Kambe's coupling scheme for a Heisenberg magnet on a graph of five sites and seven bonds

Site i has spin sᵢ and spin vector Sᵢ (ħ = 1). Find the lowest eigenvalue E₀, and the fields h at which the magnetization jumps when −hΣᵢ Sᵢᶻ is added, for
  (a) H = 3S₁·S₄ + 3S₁·S₅ + S₂·S₃ + 3S₂·S₄ + 3S₂·S₅ + 3S₃·S₄ + 3S₃·S₅, with spin 5/2 on site 1; 1/2 on sites 2, 3, 4 and 5
  (b) H = S₁·S₄ + S₁·S₅ + S₂·S₃ + S₂·S₄ + S₂·S₅ + S₃·S₄ + S₃·S₅, with all spins 1/2
  (c) H = S₁·S₄ + S₁·S₅ + 4S₂·S₃ + S₂·S₄ + S₂·S₅ + S₃·S₄ + S₃·S₅, with all spins 3/2
  (d) H = S₁·S₄ + S₁·S₅ + 3S₂·S₃ + S₂·S₄ + S₂·S₅ + S₃·S₄ + S₃·S₅, with all spins 1/2

(a) Let A = S₂ + S₃, B = S₁ + A, C = S₄ + S₅, S = B + C. Then
  H = S₂·S₃ + 3B·C = (1/2)A² − (3/2)B² − (3/2)C² + (3/2)S² − 3/4.
These squares commute, a group of spin p has the square p(p + 1), and only the triangle rule ties their spins. For each spin of each group, keep the least sum of the terms within it, with the spins of its two parts that reach it:
  For A, spin 0 gives 0; 1 gives 1
  For B, spin 3/2 from (5/2, 1) gives 1 − 45/8 = −37/8; 5/2 from (5/2, 0) gives −105/8; 7/2 from (5/2, 1) gives 1 − 189/8 = −181/8
  For C, spin 0 gives 0; 1 gives −3
  For S, spin 1/2 from (3/2, 1) gives −37/8 − 3 + 9/8 = −13/2; 3/2 from (5/2, 1) gives −105/8 − 3 + 45/8 = −21/2; 5/2 from (7/2, 1) gives −181/8 − 3 + 105/8 = −25/2; 7/2 from (7/2, 1) gives −181/8 − 3 + 189/8 = −2; 9/2 from (7/2, 1) gives −181/8 − 3 + 297/8 = 23/2

So E₀ = −25/2 − 3/4 = −53/4, at total spin 5/2. Minimizing each square separately would give −105/4, 98% too low. The slopes of the lower convex hull of the last line are the fields: the magnetization jumps to 7/2 at h = 21/2 and to 9/2 at h = 27/2.

(b) With the same groups,
  H = S₂·S₃ + B·C = (1/2)A² − (1/2)B² − (1/2)C² + (1/2)S² − 3/4.
The least partial sums are
  For A, spin 0 gives 0; 1 gives 1
  For B, spin 1/2 from (1/2, 0) gives −3/8; 3/2 from (1/2, 1) gives 1 − 15/8 = −7/8
  For C, spin 0 gives 0; 1 gives −1
  For S, spin 1/2 from (3/2, 1) gives −7/8 − 1 + 3/8 = −3/2; 3/2 from (3/2, 1) gives −7/8 − 1 + 15/8 = 0; 5/2 from (3/2, 1) gives −7/8 − 1 + 35/8 = 5/2

So E₀ = −3/2 − 3/4 = −9/4, at total spin 1/2. Minimizing each square separately would give −13/4, 44% too low. The magnetization jumps to 3/2 at h = 3/2 and to 5/2 at h = 5/2.

(c) With the same groups,
  H = 4S₂·S₃ + B·C = 2A² − (1/2)B² − (1/2)C² + (1/2)S² − 15.
The least partial sums are
  For A, spin 0 gives 0; 1 gives 4; 2 gives 12; 3 gives 24
  For B, spin 1/2 from (3/2, 1) gives 4 − 3/8 = 29/8; 3/2 from (3/2, 0) gives −15/8; 5/2 from (3/2, 1) gives 4 − 35/8 = −3/8; 7/2 from (3/2, 2) gives 12 − 63/8 = 33/8; 9/2 from (3/2, 3) gives 24 − 99/8 = 93/8
  For C, spin 0 gives 0; 1 gives −1; 2 gives −3; 3 gives −6
  For S, spin 1/2 from (5/2, 3) gives −3/8 − 6 + 3/8 = −6; 3/2 from (3/2, 3) gives −15/8 − 6 + 15/8 = −6; 5/2 from (3/2, 3) gives −15/8 − 6 + 35/8 = −7/2; 7/2 from (3/2, 3) gives −15/8 − 6 + 63/8 = 0; 9/2 from (3/2, 3) gives −15/8 − 6 + 99/8 = 9/2; 11/2 from (5/2, 3) gives −3/8 − 6 + 143/8 = 23/2; 13/2 from (7/2, 3) gives 33/8 − 6 + 195/8 = 45/2; 15/2 from (9/2, 3) gives 93/8 − 6 + 255/8 = 75/2

So E₀ = −6 − 15 = −21, at total spin 1/2 or 3/2. Minimizing each square separately would give −33, 57% too low. The magnetization jumps to 5/2 at h = 5/2, to 7/2 at h = 7/2, to 9/2 at h = 9/2, to 11/2 at h = 7, to 13/2 at h = 11 and to 15/2 at h = 15.

(d) With the same groups,
  H = 3S₂·S₃ + B·C = (3/2)A² − (1/2)B² − (1/2)C² + (1/2)S² − 9/4.
The least partial sums are
  For A, spin 0 gives 0; 1 gives 3
  For B, spin 1/2 from (1/2, 0) gives −3/8; 3/2 from (1/2, 1) gives 3 − 15/8 = 9/8
  For C, spin 0 gives 0; 1 gives −1
  For S, spin 1/2 from (1/2, 1) gives −3/8 − 1 + 3/8 = −1; 3/2 from (1/2, 1) gives −3/8 − 1 + 15/8 = 1/2; 5/2 from (3/2, 1) gives 9/8 − 1 + 35/8 = 9/2

So E₀ = −1 − 9/4 = −13/4, at total spin 1/2. Minimizing each square separately would give −19/4, 46% too low. The magnetization jumps to 3/2 at h = 3/2 and to 5/2 at h = 4.